Two qubits with antisymmetric exchange, and one mode with anisotropic coupling

With Pauli matrices X, Y, Z and an untruncated oscillator a, in units of a's quantum,
H = 0.25(X₁Z₂ − Z₁X₂) + a†a + [(X₁ + X₂ − 0.5i(Y₁ + Y₂))a† + h.c.].
Bound the ground energy E from below, by sums of squares and by constraints on the ground state's moments.

Bounds are rounded outwards (lower ones down, upper ones up). Gaps and percentages come from the printed numbers, unless stated otherwise.

H is real. A Ritz state with up to 20 quanta gives E ≤ −4.0872201, which is S ≈ 3.59 below the uncoupled level at −0.500. Dropping the square A†A with A = X₁ + X₂ − 0.5i(Y₁ + Y₂) + a leaves −2.5 − Z₁ − Z₂ − 2X₁X₂ + 0.25(X₁Z₂ − Z₁X₂) − 0.5Y₁Y₂, so E ≥ −5.0398, a gap of 0.27 S.

Any other squares A†A may be dropped too, if what remains acts on the qubits alone. Letting A combine a, a† and qubit operators of the same symmetry gives −4.2828, closing 79% of that gap. Further terms in A, the best pair first, with the runners-up in brackets:
Z₁a and Z₁a†: −4.1634, 92% closed (in their place, the pair with Z₂a would reach about −4.1634 and that with Y₁Y₂a −4.2820).
X₁X₂a and X₁X₂a†: −4.1356, 95% closed (in their place, the pair with iY₁X₂a would reach about −4.1356 and that with Z₂a −4.1597).
iX₁Y₂a and iX₁Y₂a†: −4.0982, 99% closed (in their place, the pair with Z₂a would reach about −4.0982 and that with Z₁Z₂a −4.1086).

Pruned and rounded, such a certificate is H = R + Σ Qᵢⱼvᵢ†vⱼ, with Q positive semidefinite and given by its lower triangle:
v = (X₁, iY₁, X₂, iY₂, X₁Z₂, Z₁X₂, a, a†),
Q = [1.007; −0.028, 0.316; 1.006, −0.028, 1.007; −0.028, 0.315, −0.028, 0.316; −0.028, −0.251, −0.028, −0.251, 0.204; −0.028, −0.251, −0.028, −0.251, 0.203, 0.204; 0.749, −0.281, 0.749, −0.281, 0.188, 0.188, 0.774; 0.251, 0.219, 0.251, 0.219, −0.188, −0.188, 0, 0.226].
Expanding reproduces H's terms with oscillators, here up to adjoints:
X₁a: 0.749 + 0.251 = 1
iY₁a: 0.281 + 0.219 = 0.5
X₂a: 0.749 + 0.251 = 1
iY₂a: 0.281 + 0.219 = 0.5
a†a: 0.774 + 0.226 = 1
X₁Z₂a: 0.188 − 0.188 = 0
Z₁X₂a: 0.188 − 0.188 = 0
What remains is R = −3.28 − 1.008X₁X₂ + 0.25(X₁Z₂ − Z₁X₂) − 1.036Y₁Y₂ − 1.004Z₁Z₂, whose lowest eigenvalue gives E ≥ −4.32. This short version closes 76% of the first gap.

Allowing every A that is linear in the oscillator is the same as minimizing ⟨H⟩ over moments of degree 2 with all ⟨A†A⟩ ≥ 0, and gives −4.0972. An eigenstate also has ⟨[H, O]⟩ = 0, which that optimum violates. Of the most violated cases, these four gain most, with shares from unrounded bounds:
[H, X₁a] = −1 − 0.5Z₁ − X₁X₂ + 0.5iX₁Y₂ − X₁a − 0.5iY₁X₂a + Z₁a² − Z₁a†a has the mean 0.10. Imposed alone, it closes under 1% of what is left.
[H, X₂a] = −1 − 0.5Z₂ − X₁X₂ + 0.5iY₁X₂ − X₂a + 0.5iX₁Y₂a + Z₂a² − Z₂a†a has the mean 0.10. Imposed alone, it closes under 1% of what is left.
[H, iZ₁Y₂a] = −0.5Z₁ + 0.5iX₁Y₂ + Y₁Y₂ − Z₁Z₂ + 0.5Z₂a − iZ₁Y₂a − i(X₁Y₂a² − X₁Y₂a†a) + 2(Y₁Y₂a² + Y₁Y₂a†a − Z₁Z₂a² − Z₁Z₂a†a) has the mean 0.027. Imposed alone, it closes under 1% of what is left.
[H, iY₁Z₂a] = −0.5Z₂ + 0.5iY₁X₂ + Y₁Y₂ − Z₁Z₂ − 0.5Z₁a − iY₁Z₂a − i(Y₁X₂a² − Y₁X₂a†a) + 2(Y₁Y₂a² + Y₁Y₂a†a − Z₁Z₂a² − Z₁Z₂a†a) has the mean 0.027. Imposed alone, it closes under 1% of what is left.
A ground state has ⟨O†[H, O]⟩ ≥ 0 as well, since O cannot lower its energy. One case limits the fourth moment:
O = a²: ⟨2(X₁a†²a + X₂a†²a) − i(Y₁a†²a + Y₂a†²a) + 2a†²a²⟩ ≤ 0.

In the table O runs over the products whose commutator fits the degree, and ⟨Oᵢ†[H, Oⱼ]⟩ is a positive matrix.
constraints | moments | lower bound | gap/S | time
degree 2: squares | 51 | −4.0972 | 0.0028 | 20 ms
and [H, O] | 51 | −4.0968 | 0.0027 | 20 ms
and O†[H, O] | 51 | −4.0968 | 0.0027 | 30 ms
degree 4: squares alone | 125 | −4.0972 | 0.0028 | 70 ms
and O†[H, O] for O = a² | 125 | −4.0963 | 0.0025 | 50 ms
and [H, O] | 125 | −4.0903 | 8.6e-4 | 60 ms
and O†[H, O] | 125 | −4.0872271 | 1.9e-6 | 0.3 s
Squares of degree 4 alone gain nothing, as their quartic terms cannot cancel. The solver's residuals are bounded with the ground state's ‖aᵏψ‖ ≤ 3ᵏ, which follows from taking those powers for O. Maximizing ⟨H⟩ under the last row's constraints gives E ≤ −4.0832 with no trial state.

With ⟨H⟩ held below the Ritz bound, the sixth row encloses these moments of the equal mixture of ground states:
moment | first row's optimum (uncertified) | proved
⟨X₁Z₂⟩ | −0.065 | [−0.10, −0.03]
⟨Z₁X₂⟩ | 0.065 | [0.03, 0.10]
⟨X₁a⟩ | −1.941 | [−1.96, −1.92]
⟨iY₁a⟩ | −0.085 | [−0.09, −0.06]
⟨X₂a⟩ | −1.941 | [−1.96, −1.92]
⟨iY₂a⟩ | −0.085 | [−0.09, −0.06]
⟨a²⟩ | 3.797 | [3.77, 3.84]
⟨a†a⟩ | 3.869 | [3.80, 3.93]